Casimir bounds for a Heisenberg magnet in a field on an infinite decorated chain of three sites per cell

Site i has spin sᵢ and spin vector Sᵢ (ħ = 1). H is the sum of h over all shifts of the site numbers by multiples of 3. Enclose the ground-state energy per cell, e₀, for
  (a) h = S₁·S₃ + 2S₂·S₃ + 3S₂·S₄ + 2S₃·S₅ − 16(S₁ᶻ + S₂ᶻ + S₃ᶻ), with spin 2 on sites 1 and 3; 3/2 on site 2
  (b) h = S₁·S₃ + S₂·S₃ + S₂·S₄ + S₃·S₅ − 6(S₁ᶻ + S₂ᶻ + S₃ᶻ), with spin 1/2 on sites 1 and 2; 5/2 on site 3

Bounds are rounded outwards (lower ones down, upper ones up). Percentages come from the rounded numbers as printed.

(a) Giving each term its own lowest eigenvalue, e₀ ≥ −251/2. Larger blocks can do better, and the addition of angular momenta solves some of them. Translates of a term count as the same term.

Two groups of sites whose spins add up to p and q have, at total spin S, a scalar product of at least [S(S+1) − p(p+1) − q(q+1)]/2. When a block's field μ equals one of its allowed values of S, S(S+1)/2 − μS is least there. Allowing single bonds to take shares of the field, write h as the sum of the left sides in
  (7/8)(−S₁·S₃) ≥ −7/2
  −S₁ᶻ ≥ −2
  3[S₄·S₂ − (5/2)(S₂ + S₄)ᶻ] ≥ 3[(35/4 − 6 − 15/4)/2 − 25/4] = −81/4
  (15/8)[S₁·S₃ − 4(S₁ + S₃)ᶻ] ≥ (15/8)[(20 − 2·6)/2 − 16] = −45/2
  (3/2)[S₅·S₃ − (3/2)(S₃ + S₅)ᶻ] ≥ (3/2)[(15/4 − 15/4 − 6)/2 − 9/4] = −63/8
  (1/2)[S₅·S₃ − (5/2)(S₃ + S₅)ᶻ] ≥ (1/2)[(35/4 − 15/4 − 6)/2 − 25/4] = −27/8
  2[S₂·S₃ − (5/2)(S₂ + S₃)ᶻ] ≥ 2[(35/4 − 15/4 − 6)/2 − 25/4] = −27/2
The shared terms add up: −7/8 + 15/8 = 1 for S₁·S₃; −1 − 3·(5/2) − (15/8)·4 = −16 for S₁ᶻ; −3·(5/2) − (3/2)·(3/2) − (1/2)·(5/2) − 2·(5/2) = −16 for S₂ᶻ; −(15/8)·4 − (3/2)·(3/2) − (1/2)·(5/2) − 2·(5/2) = −16 for S₃ᶻ; 3/2 + 1/2 = 2 for S₃·S₅. So e₀ ≥ −73.

Allowing stars (a site with some of its neighbours), write h as the sum of the left sides in
  (17/10)(−S₁ᶻ) ≥ −17/5
  (8/5)[S₄·S₂ − (5/2)(S₂ + S₄)ᶻ] ≥ (8/5)[(35/4 − 6 − 15/4)/2 − 25/4] = −54/5
  S₁·S₃ − 4(S₁ + S₃)ᶻ ≥ (20 − 2·6)/2 − 16 = −12
  (3/5)[S₅·S₃ − (3/2)(S₃ + S₅)ᶻ] ≥ (3/5)[(15/4 − 15/4 − 6)/2 − 9/4] = −63/20
  (1/5)[S₂·S₃ − (3/2)(S₂ + S₃)ᶻ] ≥ (1/5)[(15/4 − 15/4 − 6)/2 − 9/4] = −21/20
  (9/5)[S₂·S₃ − (5/2)(S₂ + S₃)ᶻ] ≥ (9/5)[(35/4 − 15/4 − 6)/2 − 25/4] = −243/20
  (7/5)[S₅·(S₃ + S₇) − (9/2)(S₃ + S₅ + S₇)ᶻ] ≥ (7/5)[(99/4 − 15/4 − 20)/2 − 81/4] = −553/20
Here −17/10 − (8/5)·(5/2) − 1·4 − (7/5)·(9/2) = −16 for S₁ᶻ; 8/5 + 7/5 = 3 for S₂·S₄; −(8/5)·(5/2) − (3/5)·(3/2) − (1/5)·(3/2) − (9/5)·(5/2) − (7/5)·(9/2) = −16 for S₂ᶻ; −1·4 − (3/5)·(3/2) − (1/5)·(3/2) − (9/5)·(5/2) − (7/5)·(9/2) = −16 for S₃ᶻ; 3/5 + 7/5 = 2 for S₃·S₅; 1/5 + 9/5 = 2 for S₂·S₃. So e₀ ≥ −351/5 = −70.2.

For an upper bound, take the state, repeated every three sites, with
  S₅ and S₃ + S₇ (spin 4) coupled to spin 9/2 up, with scalar product 1/2 and ⟨S₃ᶻ⟩ = ⟨S₇ᶻ⟩ = 41/22, ⟨S₅ᶻ⟩ = 17/22
In a group of sites at its largest spin p, Sᵢ acts as sᵢ/p times the group's spin, and an inner bond gives sᵢsⱼ. The moments follow from a rule: if spins p and q are coupled to total spin S with Sᶻ = S, the first has the mean z component [S(S+1) + p(p+1) − q(q+1)]/(2S + 2). A bond between separate factors of the state gives ⟨Sᵢᶻ⟩⟨Sⱼᶻ⟩. This gives ⟨h⟩ = (41/22)·(41/22) + 2·(17/22)·(41/22) + 3·(1/4) + 2·(1/4) − 16·(9/2) = −7792/121 ≤ −64.3966.

Hence −70.2 ≤ e₀ ≤ −64.3966, a gap of 9.0% of the trial energy's depth below the spectrum's mean (at 0).

(b) Term by term, e₀ ≥ −27.

If the spins of two groups of sites add up to p ≥ q, the scalar product of their spin vectors is at least −q(p + 1). Allowing single bonds to take shares of the field, write h as the sum of the left sides in
  2(−S₁ᶻ) ≥ −1
  2(−S₂ᶻ) ≥ −1
  S₄·S₂ − (S₂ + S₄)ᶻ ≥ (2 − 2·(3/4))/2 − 1 = −3/4
  S₁·S₃ − 3(S₁ + S₃)ᶻ ≥ (12 − 3/4 − 35/4)/2 − 9 = −31/4
  S₅·S₃ ≥ −(1/2)·(7/2) = −7/4
  S₂·S₃ − 3(S₂ + S₃)ᶻ ≥ −31/4
Here −2 − 1 − 1·3 = −6 for S₁ᶻ, S₂ᶻ; −1·3 − 1·3 = −6 for S₃ᶻ. So e₀ ≥ −20.

Allowing stars, write h as the sum of the left sides in
  (13/9)(−S₁ᶻ) ≥ −13/18
  (7/9)[S₄·S₂ − (S₂ + S₄)ᶻ] ≥ (7/9)[(2 − 2·(3/4))/2 − 1] = −7/12
  S₁·S₃ − 3(S₁ + S₃)ᶻ ≥ −31/4
  (1/9)[S₅·(S₃ + S₇) − (7/2)(S₃ + S₅ + S₇)ᶻ] ≥ (1/9)[(63/4 − 3/4 − 12)/2 − 49/4] = −43/36
  (1/9)[S₂·(S₃ + S₄) − (7/2)(S₂ + S₃ + S₄)ᶻ] ≥ −43/36
  (8/9)[S₃·(S₂ + S₅) − (5/2)(S₂ + S₃ + S₅)ᶻ] ≥ (8/9)[(35/4 − 35/4 − 2)/2 − 25/4] = −58/9
Here −13/9 − 7/9 − 1·3 − (1/9)·(7/2) − (1/9)·(7/2) = −6 for S₁ᶻ; 7/9 + 1/9 + 1/9 = 1 for S₂·S₄; −7/9 − (1/9)·(7/2) − (1/9)·(7/2) − (8/9)·5 = −6 for S₂ᶻ; −1·3 − (1/9)·(7/2) − (1/9)·(7/2) − (8/9)·(5/2) = −6 for S₃ᶻ; 1/9 + 8/9 = 1 for S₃·S₅, S₂·S₃. So e₀ ≥ −161/9 ≥ −17.8889.

For an upper bound, take the state, repeated every six sites, with
  S₃ + S₆ + S₇ (spin 11/2) and S₅ coupled to spin 5 up, with scalar product −13/4 and ⟨S₃ᶻ⟩ = ⟨S₆ᶻ⟩ = 325/132, ⟨S₅ᶻ⟩ = −5/12, ⟨S₇ᶻ⟩ = 65/132
  S₂ᶻ = S₄ᶻ = 1/2
Two cells give e₀ ≤ [(65/132)·(325/132) + (1/2)·(325/132) + (1/2)·(1/2) − 65/44 + (1/2)·(325/132) − 65/44 − 13/44 + (325/132)·(1/2) − 6·6]/2 ≤ −17.0472.

Hence −17.8889 ≤ e₀ ≤ −17.0472, a gap of 4.9% of the trial energy's depth below the spectrum's mean (at 0). A ring of 6 sites gives −17.250 (uncertified).